Temple and Schur bounds for Fe₃Ni as a sulfide-bridged cubane

Sites 1, 2 are Fe²⁺ (s = 2); site 3 is Fe³⁺ (s = 5/2); site 4 is Ni²⁺ (s = 1). H = Σ J Sᵢ·Sⱼ over 6 bonds (model values, cm⁻¹):
J = 150 on 1–2, 3–4
J = 100 on 1–4, 2–3, 2–4
J = 90 on 1–3
Bound E(S), the lowest energy of total spin S, and find the ground state's spin.

Bounds are rounded outwards (lower ones down, upper ones up), and the terms of Schur's sum are rounded up. Errors and differences come from the printed numbers.

With S(…) summing spins, H is H₀ = 150 S₁·S₂ + 150 S₃·S₄ + 100 S(1,2)·S(3,4) plus V = −10 S₁·S₃. If S(1,2) and S(3,4) have spins a and b, H₀ has Kambe's levels ε = 25 a(a+1) + 25 b(b+1) + 50 S(S+1) − 1706.25. Also −10 S₁·S₃ ≥ −10×2×(5/2) = −50.

By Weyl, a sector's nth level is at least its nth ε − 50; ρ is this bound for n = 2. Its first Kambe state has ⟨H⟩ = η ≥ E, where each bond of V adds J × projection factors × the dot product of the groups it joins. V's squared elements w to other states follow from 6j symbols, and only nonzero ones are listed. Temple gives E ≥ η − Σw/(ρ − η) if η < ρ. The Schur complement gives E ≥ L if L < ρ and Σ w/(ε − 50 − L) ≤ η − L.

S = 1/2, 6 multiplets: (a, b) = (1, 3/2) at ε = −1525, (2, 3/2) at −1425, (2, 5/2) at −1300, (3, 5/2) at −1150, …
  η = −1525 − 10×(1/2)×(7/5)×(−5/2) = −1507.5, and ρ = −1475.
  To (2, 3/2) at −1425: w = 10²×1029/400 = 257.25
  To (2, 5/2) at −1300: w = 10²×147/50 = 294
  Temple: E ≥ −1507.5 − 551.25/32.5 ≥ −1524.47.
  Schur: L = −1515.61 works, as 257.25/40.61 + 294/165.61 ≤ 6.3347 + 1.7753 = 8.11 ≤ 8.11.

S = 3/2, 11 multiplets: (a, b) = (0, 3/2) at ε = −1425, (1, 3/2) at −1375, (2, 3/2) at −1275, (1, 5/2) at −1250, …
  η = −1425 + 0 = −1425, and ρ = −1425.
  To (1, 3/2) at −1375: w = 10²×147/10 = 1470
  To (1, 5/2) at −1250: w = 10²×14/5 = 280
  Temple fails, as η ≥ ρ.
  Schur: L = −1464.21 works, as 1470/39.21 + 280/164.21 ≤ 37.491 + 1.706 = 39.197 ≤ 39.21.

Diagonalization certifies −1510.9984 ≤ E(1/2) ≤ −1510.9983. Errors from that upper end, relative to η − E ≈ −1507.5 + 1510.9983 = 3.4983, with Schur and Ritz keeping the lowest Kambe states exactly:
  Weyl: ≥ −1575 (1830%)
  Temple: ≥ −1524.47 (385%)
  1 state: ≥ −1515.61 (132%), ≤ −1507.5 (100%)
  2 states: ≥ −1511.63 (18%), ≤ −1509.71 (37%)
  3 states: ≥ −1511.0041 (0.17%), ≤ −1510.978 (0.58%)
  5 states: ≥ −1510.9984 (<0.01%), ≤ −1510.9983 (<0.01%)
Second-order perturbation theory, −1507.5 − 257.25/100 − 294/225 ≈ −1511.38, is too low by 11% of η − E.

For other spins Weyl gives E(5/2) ≥ −1175 from (1, 3/2), E(7/2) ≥ −725 from (2, 3/2), E(9/2) ≥ −150 from (2, 5/2), and no less for the rest. So S = 1/2 is lowest, by between −1464.21 + 1510.9983 = 46.7883 and −1425 + 1510.9984 = 85.9984 cm⁻¹.